Exactly solvable pieces for the spin-3/2 Heisenberg model on the pendant-spin fluorite net, J = (1/3, 1, 1/2)

Spins 3/2 sit on the infinite fluorite net with one extra site hanging from every site. Its 3D cell has six sites (A, B1, B2, C, D1, D2), and B1(−1,0,0) is B1 shifted by (−1,0,0) cells. Each cell's eleven bonds form three symmetry classes:
class 1, J₁ = 1/3: A–B1, A–B1(−1,0,0), A–B1(0,−1,0), A–B1(0,0,1), A–B2, A–B2(1,0,0), A–B2(0,1,0), A–B2(0,0,−1) (making a connected net)
class 2, J₂ = 1: A–C (to the pendant sites, making dimers)
class 3, J₃ = 1/2: B1–D2, B2–D1 (to the pendant sites, making dimers)
H = Σ J Sᵢ·Sⱼ counts each bond once, with ħ = 1. Bound the ground-state energy per site, e.

Decimal bounds are rounded outwards (lower ones down, upper ones up). Gaps and percentages come from the printed numbers.

Let cₖ be the mean of ⟨S·S⟩ over class k. The classes have 4/3, 1/6 and 1/3 bonds per site, so e = (4/9)c₁ + (1/6)c₂ + (1/6)c₃. An operator inequality on a small piece, averaged over its symmetry copies, constrains c₁, c₂ and c₃ in any state. Minimizing e under such constraints gives a lower bound. A piece's sites are numbered as listed, and a sum of spins shares its letter with its quantum number.

Single bonds allow −15/4 ≤ c₁, c₂, c₃ ≤ 9/4, so e ≥ −35/12, with the optimum c = (−15/4, −15/4, −15/4).

Stars.
(a) On the two-arm star {A, B1, C}, K = S₂+S₃ and T = S₁+K give S₁·K = (1/2)T(T+1) − (1/2)K(K+1) − 15/8, with minimum −6 at (K, T) = (3, 3/2) (next −9/2 at (2, 1/2), then −7/2 at (3, 5/2)). Its bonds 1–2 (class 1) and 1–3 (class 2) give c₁ + c₂ ≥ −6, which the last optimum's −15/2 violates.
(b) The two-arm star {B1, A, D2} has the levels of (a). Its bonds 1–2 (class 1) and 1–3 (class 3) give c₁ + c₃ ≥ −6, which the last optimum's −15/2 violates.
(c) On the three-arm star {A, B1, B2, C}, K = S₂+S₃+S₄ and T = S₁+K give S₁·K = (1/2)T(T+1) − (1/2)K(K+1) − 15/8, with minimum −33/4 at (K, T) = (9/2, 3) (next −27/4 at (7/2, 2), then −21/4 at (5/2, 1)). Its bonds 1–2, 1–3 (class 1) and 1–4 (class 2) give 2c₁ + c₂ ≥ −33/4, which the last optimum's −45/4 violates.
By (a), (b) and (c), e = (1/18)(c₁ + c₂) + (1/6)(c₁ + c₃) + (1/9)(2c₁ + c₂) ≥ −1/3 − 1 − 11/12 = −9/4, now at c = (−9/4, −15/4, −15/4).

Complete multipartite pieces.
(d) On the square {A, A(1,0,0), B1, B2(1,0,0)} (opposite corners first), K = S₁+S₂, L = S₃+S₄ and T = K+L give K·L = (1/2)T(T+1) − (1/2)L(L+1) − (1/2)K(K+1), with minimum −12 at (K, L, T) = (3, 3, 0) (next −11 at (3, 3, 1)). Its four bonds of class 1 give 4c₁ ≥ −12, which the last optimum's −9 satisfies.
They gain nothing, as c = (−9/4, −15/4, −15/4) still satisfies the one inequality kept for these pieces.

Trial states give upper bounds.
Put B1, B2 and C down and A, D1 and D2 up in every cell. Then 8 of 8, 1 of 1 and 2 of 2 bonds are antiparallel, so c = (−9/4, −9/4, −9/4) and e ≤ −7/4 = −1.75.
On each antiparallel bond of class 2 or 3, with i up and j down, now apply exp(−2iθ SˣᵢSʸⱼ), and write s = sin θ, u = cos θ. These gates commute, and a partner of spin S shortens a site's mean spin by u^(2S). Summing 2S over a site's partners gives m = 3. With g = uᵐ⁻¹, a gated bond's ⟨S·S⟩ is multiplied by gᵢgⱼ + s(gᵢ + gⱼ), and any other's by u^(2S) for each partner that its ends don't share:
  c₁ = −(9/4)u⁶
  c₂ = −(9/4)u⁴ − (9/2)su²
  c₃ = −(9/4)u⁴ − (9/2)su²
At s = 0.16, c ≈ (−2.0816, −2.8378, −2.8378) and e ≤ −1.8710.

Each row keeps the pieces above it, except in the last column. Gaps run from the exact fractions above to the −1.8710 of the gated state, relative to its magnitude.
pieces added | inequalities kept for these pieces (the strongest for each left side) | e ≥ | gap | e ≥ from these and single bonds
single bonds | 6 | −2.9167 | 56% | −2.9167
stars | 9 | −2.2500 | 20% | −2.2500
complete multipartite pieces | 1 | −2.2500 | 20% | −2.5834
The last column also rests on:
  for complete multipartite pieces, e = (1/6)c₂ + (1/6)c₃ + (1/9)(4c₁) ≥ −5/8 − 5/8 − 4/3 = −31/12
Of the inequalities kept in all rows together, six aren't printed above, as no bound in the table needs them.

So −2.2500 ≤ e ≤ −1.8710. The gated state leaves slack 1.0806 in (a), 1.0806 in (b) and 1.2490 in (c). Multiplied by 1/18, 1/6 and 1/9, that is 16%, 48% and 37% of the gap of 0.3790 (101% in all, owing to rounding). With e ≤ −1.8710, the inequalities above force −3.000 ≤ c₁ ≤ −1.397; c₂ ≤ −0.226; c₃ ≤ −0.976.

Varying J₁ alone also uses:
  4c₁ + c₃ ≥ −51/4, from equal weights on the five-arm star {B1, A, D2, A(1,0,0), A(0,1,0), A(0,0,−1)}
  8c₁ ≥ −39/2, from equal weights on the eight-arm star {A, B1, B2, B1(−1,0,0), B1(0,−1,0), B1(0,0,1), B2(1,0,0), B2(0,1,0), B2(0,0,−1)}
  8c₁ + c₂ ≥ −87/4, from equal weights on the nine-arm star {A, B1, B2, C, B1(−1,0,0), B1(0,−1,0), B1(0,0,1), B2(1,0,0), B2(0,1,0), B2(0,0,−1)}
The bound is then a broken line:
J₁ | optimal c | e ≥
0 to 3/2 | (−9/4, −15/4, −15/4) | −5/4 − 3J₁
3/2 to 2 | (−39/16, −9/4, −3) | −7/8 − (13/4)J₁